Bounds on the energy as C2–C3 changes: propynal, in the valence orbitals of 6-31G

Propynal (C₃H₂O, SMILES C#CC=O, with its heavy atoms numbered from the left). Its nuclei are fixed at these points, in Å:
C1 −0.144 −1.855 0
C2 0.105 −0.679 0
C3 0.399 0.721 0
O −0.412 1.606 0
H5 −0.352 −2.885 0
H6 1.491 0.92 0
We keep 20 electrons in 18 localized RHF/6-31G valence orbitals, freeze 8 core electrons and leave out everything beyond the span of the intrinsic atomic orbitals (built on a minimal ANO-RCC basis). They are 10 filled and 8 empty valence. We vary C2–C3, and find the orbitals anew at each point.

At each point H is the Hamiltonian in those orbitals, defined by its integrals rounded to doubles, and E₀ is its lowest singlet energy, in this finite basis and not the continuum. Energies are in millihartree, measured from −189.45766 hartree. Hartree–Fock means the solution that our iterations reach, which need not be the lowest. Bounds are proved, rounding errors included, and other numbers are only computed. The bounds are rounded outwards, and the windows between them come from the printed numbers. A solve can stop short of its optimum, usually by under 0.1 millihartree, so two solves of the same program can differ slightly.

A lower bound L comes from a semidefinite program that writes H − L as a sum of squares, plus terms that vanish at this electron number and spin. The P, Q and G conditions supply the squares O†O in which O is a sum of terms a_p a_q (P), of terms a†_p a†_q (Q), or of terms a†_p a_q and a constant (G). The T2′ condition supplies (C + u)†(C + u) + (C + v)(C + v)†, whose three-body parts cancel. Here C is a sum of cubic terms a†_p a_q a_r, and u and v are sums of single annihilators. The T1 condition supplies C†C + CC† with C a sum of terms a_p a_q a_r. For a singlet, T1 and T2′ each split by the spin of C, into a doublet and a quartet part. The quartet part of T2′ has no u or v, so it is plain T2. The dual program minimizes the energy over one- and two-electron density matrices that give the vanishing terms a zero mean and no allowed square a negative one. No real state need have these relaxed density matrices. A square's mean is a quadratic form in its coefficients, so each condition says that this form's matrix has no negative eigenvalue. To write it, we normal-order the terms with respect to Hartree–Fock, and count distinct products of spin-orbital operators as orthonormal.

In the tables of lower bounds, each row adds its own conditions to P, Q and G. T2′ there means its doublet part. Some rows restrict the index triples pqr of C, but not u and v. Occupied means filled in Hartree–Fock. Before the bound comes the lowest eigenvalue of the added matrix at the relaxed density matrices of P, Q and G (in the last row, of T1 and the T2 quartet at those of T2′), in thousandths. A negative eigenvalue is a violation, and any above −0.05 is shown as 0. The charge is the net charge of C3, O and H6, from intrinsic atomic orbitals (built on a minimal ANO-RCC basis), with each outer orbital counted on its own atom.

Upper bounds come from selected-CI trial states of up to about a million determinants. For each state we try two or more choices of orbitals and starting point, suggested by a rough solve with the whole T2′ doublet, and keep the most promising. The number in brackets after each upper bound is the state's second-order perturbation correction, which estimates how far the bound is from the truth, unless the search has missed a lower state. Where a second-order correction has too many terms to sum, we estimate it from a random sample of them. After the rough solve, each solve starts near the trial state's density matrices or from an earlier solution, so a relaxed value that hardly affects the lower bound can stay too close to the trial state's.

To gauge the correlation, we look at some of the strongest pair excitations, which move both electrons of a filled orbital i to an empty one a. Each couples to Hartree–Fock by K = (ia|ia) and lies Δ above it, so mixing in that one alone changes the energy by Δ/2 − √(Δ²/4 + K²). We also test some standard approximations, for the same H, against the bounds, and round them towards the bounds. The Hartree–Fock and coupled-cluster equations have several solutions, and we give the ones that our iterations reach. Our Hartree–Fock solution need not be the lowest, and the approximations' errors depend on it. A leading U means that the method starts from unrestricted Hartree–Fock. Such a method mixes spins, so it may describe a lower state of another spin. We seek an unrestricted Hartree–Fock solution from ten random starts, go on with the most promising, and give it wherever it converges to more than 0.1 below the restricted one. We discard a search that doesn't converge, even if it has already gone far lower.

At 1.43 Å.
Hartree–Fock gives 0.0, and unrestricted −0.4 with ⟨S²⟩ = 0.13.
Pair excitations: πz(C3–O) → πz*(C3–O) has K = 163 and Δ = 851, which give −30.2; π(C1–C2) → π*(C1–C2) has K = 141 and Δ = 806, which give −24.0.
Approximations: MP2 −226.5, CCSD −257.4, CCSD(T) −261.6, UMP2 −215.8, UCCSD −257.3, UCCSD(T) −261.5.
The trial state has the natural occupations …, 1.93, 1.91, 0.10, 0.07, … and the charge 0.03, and gives E₀ ≤ −263.2 (−0.17).
conditions | T2′ triples | lowest eigenvalue | E₀ ≥ | window | relaxed charge
P, Q and G alone | 0 | – | −336.4 | 73.2 | 0.02
T1 | – | −13.2 | −302.1 | 38.9 | 0.03
T2′ with at least one index occupied | 5320 | −34.1 | −268.0 | 4.8 | 0.03
T2′ in full | 5832 | −37.8 | −266.4 | 3.2 | 0.03
T2′, T1 and the T2 quartet | – | 0 | −266.4 | 3.2 | 0.03
Too high: MP2 by at least 36.7, CCSD by at least 5.8, CCSD(T) by at least 1.6, UMP2 by at least 47.4, UCCSD by at least 5.9 and UCCSD(T) by at least 1.7.

At 1.60 Å, where the nuclei that differ from the full geometry above are at C3 0.435 0.887 0; O −0.377 1.772 0; H6 1.526 1.086 0.
Hartree–Fock gives 12.7.
Pair excitations: πz(C3–O) → πz*(C3–O) has K = 166 and Δ = 818, which give −32.4; π(C1–C2) → π*(C1–C2) has K = 142 and Δ = 786, which give −24.9.
Approximations: MP2 −220.6, CCSD −252.0, CCSD(T) −256.5.
The trial state has the natural occupations …, 1.93, 1.92, 0.09, 0.07, … and the charge 0.08, and gives E₀ ≤ −258.2 (−0.17).
conditions | T2′ triples | lowest eigenvalue | E₀ ≥ | window | relaxed charge
P, Q and G alone | 0 | – | −330.7 | 72.5 | 0.08
T1 | – | −14.7 | −296.2 | 38.0 | 0.08
T2′ with at least one index occupied | 5320 | −39.6 | −263.1 | 4.9 | 0.08
T2′ in full | 5832 | −41.0 | −261.5 | 3.3 | 0.08
T2′, T1 and the T2 quartet | – | 0 | −261.5 | 3.3 | 0.08
Too high: MP2 by at least 37.6, CCSD by at least 6.2 and CCSD(T) by at least 1.7.

At 1.85 Å, where the nuclei that differ from the full geometry above are at C3 0.486 1.131 0; O −0.325 2.016 0; H6 1.578 1.331 0.
Hartree–Fock gives 58.5.
Pair excitations: πz(C3–O) → πz*(C3–O) has K = 168 and Δ = 803, which give −33.7; π(C1–C2) → π*(C1–C2) has K = 141 and Δ = 772, which give −24.9.
Approximations: MP2 −186.0, CCSD −217.5, CCSD(T) −223.1.
The trial state has the natural occupations …, 1.93, 1.92, 0.09, 0.07, … and the charge 0.16, and gives E₀ ≤ −225.1 (−0.18).
conditions | T2′ triples | lowest eigenvalue | E₀ ≥ | window | relaxed charge
P, Q and G alone | 0 | – | −297.2 | 72.1 | 0.15
T1 | – | −19.0 | −262.8 | 37.7 | 0.15
T2′ with at least one index occupied | 5320 | −47.4 | −230.3 | 5.2 | 0.16
T2′ in full | 5832 | −49.0 | −228.6 | 3.5 | 0.16
T2′, T1 and the T2 quartet | – | 0 | −228.6 | 3.5 | 0.16
Too high: MP2 by at least 39.1, CCSD by at least 7.6 and CCSD(T) by at least 2.0.

At 2.15 Å, where the nuclei that differ from the full geometry above are at C3 0.548 1.425 0; O −0.263 2.309 0; H6 1.639 1.624 0.
Hartree–Fock gives 118.1, and unrestricted 115.1 with ⟨S²⟩ = 0.44.
Pair excitations: πz(C3–O) → πz*(C3–O) has K = 167 and Δ = 808, which give −33.2; π(C1–C2) → π*(C1–C2) has K = 141 and Δ = 766, which give −25.1.
Approximations: MP2 −140.3, CCSD −170.6, CCSD(T) −178.5, UMP2 −110.6, UCCSD −169.4, UCCSD(T) −177.2.
The trial state has the natural occupations …, 1.92, 1.90, 0.12, 0.09, … and the charge 0.22, and gives E₀ ≤ −180.9 (−0.19).
conditions | T2′ triples | lowest eigenvalue | E₀ ≥ | window | relaxed charge
P, Q and G alone | 0 | – | −254.8 | 73.9 | 0.22
T1 | – | −23.0 | −219.2 | 38.3 | 0.22
T2′ with at least one index occupied | 5320 | −54.1 | −186.6 | 5.7 | 0.22
T2′ in full | 5832 | −56.1 | −184.8 | 3.9 | 0.22
T2′, T1 and the T2 quartet | – | −0.1 | −184.8 | 3.9 | 0.22
Too high: MP2 by at least 40.6, CCSD by at least 10.3, CCSD(T) by at least 2.4, UMP2 by at least 70.3, UCCSD by at least 11.5 and UCCSD(T) by at least 3.7.

At 2.50 Å, where the nuclei that differ from the full geometry above are at C3 0.62 1.767 0; O −0.192 2.651 0; H6 1.711 1.966 0.
Hartree–Fock gives 178.3, and unrestricted 151.1 with ⟨S²⟩ = 0.99.
Pair excitations: πz(C3–O) → πz*(C3–O) has K = 164 and Δ = 823, which give −31.5; σ(C2–C3) → σ*(C2–C3–O) has K = 136 and Δ = 699, which give −25.5.
Approximations: MP2 −95.4, CCSD −123.8, CCSD(T) −135.0, UMP2 −53.5, UCCSD −120.7, UCCSD(T) −129.2.
The trial state has the natural occupations …, 1.92, 1.83, 0.20, 0.09, … and the charge 0.23, and gives E₀ ≤ −137.6 (−0.21).
conditions | T2′ triples | lowest eigenvalue | E₀ ≥ | window | relaxed charge
P, Q and G alone | 0 | – | −216.4 | 78.8 | 0.26
T1 | – | −29.5 | −177.6 | 40.0 | 0.24
T2′ with at least one index occupied | 5320 | −58.7 | −144.2 | 6.6 | 0.23
T2′ in full | 5832 | −61.2 | −142.0 | 4.4 | 0.23
T2′, T1 and the T2 quartet | – | −0.2 | −142.0 | 4.4 | 0.23
Too high: MP2 by at least 42.2, CCSD by at least 13.8, CCSD(T) by at least 2.6, UMP2 by at least 84.1, UCCSD by at least 16.9 and UCCSD(T) by at least 8.4.

At 3.00 Å, where the nuclei that differ from the full geometry above are at C3 0.723 2.257 0; O −0.088 3.142 0; H6 1.815 2.456 0.
Hartree–Fock gives 243.7, and unrestricted 173.1 with ⟨S²⟩ = 1.28.
Pair excitations: πz(C3–O) → πz*(C3–O) has K = 161 and Δ = 847, which give −29.6; σ(C2–C3) → σ*(C2–C3–O) has K = 128 and Δ = 621, which give −25.3.
Approximations: MP2 −48.8, CCSD −76.2, CCSD(T) −94.1, UMP2 −21.0, UCCSD −79.0, UCCSD(T) −85.1.
The trial state has the natural occupations …, 1.92, 1.67, 0.37, 0.09, … and the charge 0.16, and gives E₀ ≤ −95.5 (−0.22).
conditions | T2′ triples | lowest eigenvalue | E₀ ≥ | window | relaxed charge
P, Q and G alone | 0 | – | −181.1 | 85.6 | 0.25
T1 | – | −31.8 | −138.0 | 42.5 | 0.20
T2′ with at least one index occupied | 5320 | −43.9 | −106.2 | 10.7 | 0.22
T2′ in full | 5832 | −51.1 | −102.5 | 7.0 | 0.21
T2′, T1 and the T2 quartet | – | −5.3 | −101.6 | 6.1 | 0.19
Too high: MP2 by at least 46.7, CCSD by at least 19.3, CCSD(T) by at least 1.4, UMP2 by at least 74.5, UCCSD by at least 16.5 and UCCSD(T) by at least 10.4.

The best bounds put the energy relative to 1.43 Å in these intervals.
point | at least | at most
1.60 Å | 1.7 | 8.2
1.85 Å | 34.6 | 41.3
2.15 Å | 78.4 | 85.5
2.50 Å | 121.2 | 128.8
3.00 Å | 161.6 | 170.9
They prove that 1.43 Å is the lowest of these points.